Anisotropic two-mode Rabi model with a Kerr term: lowest level of a sector

A doublet (σz = ±1, σ₊ = σ₋† = |↑⟩⟨↓|) couples to untruncated oscillators a and b. In units of a's quantum,
H = a†a + b†b + 0.25σz + 0.5a†²a² + 0.4(abσ₊ + a†b†σ₋) + 0.6(a†b†σ₊ + abσ₋).
Enclose the lowest energy E among the states that H connects to |0,1,↓⟩ (no quanta in a, one in b).

Bounds are rounded outwards (lower ones down, upper ones up). Gaps, misses and percentage errors come from the printed numbers.

abσ₊ annihilates |0,1,↓⟩, and a†b†σ₊ and a†b†σ₋ alternately generate |0,1,↓⟩, |1,2,↑⟩, |2,3,↓⟩, |3,4,↑⟩, |4,5,↓⟩, …. In this chain d(n) = ⟨n|H|n⟩ and β(n) = ⟨n−1|H|n⟩², counting sites from 0.
|2j,2j+1,↓⟩: d(2j) = 2j + (2j+1) − 0.25 + 0.5(2j)(2j−1) = 2j² + 3j + 0.75, β(2j) = 0.16(2j+1)(2j).
|2j+1,2j+2,↑⟩: d(2j+1) = (2j+1) + (2j+2) + 0.25 + 0.5(2j+1)(2j) = 2j² + 5j + 3.25, β(2j+1) = 0.36(2j+2)(2j+1).
Thus d = 0.75, 3.25, 5.75, 10.25, 14.75, 21.25, 27.75, 36.25, … and β = 0, 0.72, 0.96, 4.32, 3.2, 10.8, 6.72, 20.16, ….

For any weight q > 0, a link can lower the energy by at most qψ(n)² + (β/q)ψ(n−1)², by a completed square. So H ≥ diag R, with R(n) = d(n) − q(n) − β(n+1)/q(n+1) and q(0) = 0. The weights q(2j) = 1.25(2j+1) and q(2j+1) = 1.25(2j+2) give, for n ≥ 1,
R(2j) = 2j² + 3j + 0.75 − 1.25(2j+1) − 0.288(2j+1) = 2j² − 0.076j − 0.788,
R(2j+1) = 2j² + 5j + 3.25 − 1.25(2j+2) − 0.128(2j+2) = 2j² + 2.244j + 0.494.
So R = 0.462, 0.494, 1.136, 4.738, 7.06, … and E ≥ R(0) = 0.462.

Now keep sites 0 to 3 exact. For the tail, q(2j) = 1.25(2j+1) and q(2j+1) = 2(2j+2) give, for n ≥ 1,
R(2j) = 2j² + 3j + 0.75 − 1.25(2j+1) − 0.18(2j+1) = 2j² + 0.14j − 0.68,
R(2j+1) = 2j² + 5j + 3.25 − 2(2j+2) − 0.128(2j+2) = 2j² + 0.744j − 1.006.
Beyond site 3, R(n) ≥ R(4) = 7.6 ≥ x = 0.4707, so there the pivots of H − x, eliminated inwards by p(n) = d(n) − x − β(n+1)/p(n+1), are at least q(n). From q(4) = 6.25, rounding down:
p(3): 9.7793 − 3.2/6.25 → 9.2673
p(2): 5.2793 − 4.32/9.2673 → 4.8131
p(1): 2.7793 − 0.96/4.8131 → 2.5798
p(0): 0.2793 − 0.72/2.5798 → 0.0002
All are positive, so E ≥ 0.4707. The state ψ = (200, −66, 13, −3) has Σψ² = 44534 and Σdψ² = 30000 + 14157 + 971.75 + 92.25 = 45221, and the links subtract 2(13200√0.72 + 858√0.96 + 39√4.32) ≥ 24244.5, so ⟨H⟩ ≤ (45221 − 24244.5)/44534 ≤ 0.4711.

The coupling lowers the level by S = d(0) − E ≈ 0.279. Each row is a separate certificate, whose pivots keep more digits than the worked ones.
last site kept | lower (pivots) | upper (chain cut there) | gap/S | time
1 | 0.465 | 0.490 | 0.090 | 4 ms
2 | 0.4705 | 0.4726 | 0.0075 | 4 ms
3 | 0.470891 | 0.470990 | 3.5e-4 | 4 ms
4 | 0.4709454 | 0.4709484 | 1.1e-5 | 4 ms
5 | 0.470946676 | 0.470946741 | 2.3e-7 | 4 ms

The bound 0.462 misses by 3.2% of S, of which 74% is ⟨R⟩ − R(0) and 26% the dropped squares. Uncertified, ⟨a†a⟩ ≈ 0.106, ⟨b†b⟩ ≈ 1.11 and ⟨σz⟩ ≈ −0.805.

Second-order perturbation theory about site 0 gives 0.75 − 0.72/2.5 ≈ 0.46200, which is too low by 3.2% of S. Fourth order adds (0.72/2.5²)(0.72/2.5 − 0.96/5) ≈ 0.01106, and the sum, 0.47306, is too high by 0.76% of S. Without the odd links (rotating-wave approximation) the lowest level is the unpaired |0,1,↓⟩, at 0.75, which is too high by 100% of S.

With the couplings scaled by λ, new round weights, and the miss and S taken from each row's upper bound:
λ | bound from the least R | E | its miss/S
0.25 | 0.7320000 | [0.7320426, 0.7320427] | 0.24%
0.5 | 0.678000 | [0.678654, 0.678655] | 0.92%
1.5 | 0.1020 | [0.1370, 0.1371] | 5.7%
2 | −0.706 | [−0.326, −0.325] | 35%
3 | −3.06 | [−1.79, −1.78] | 51%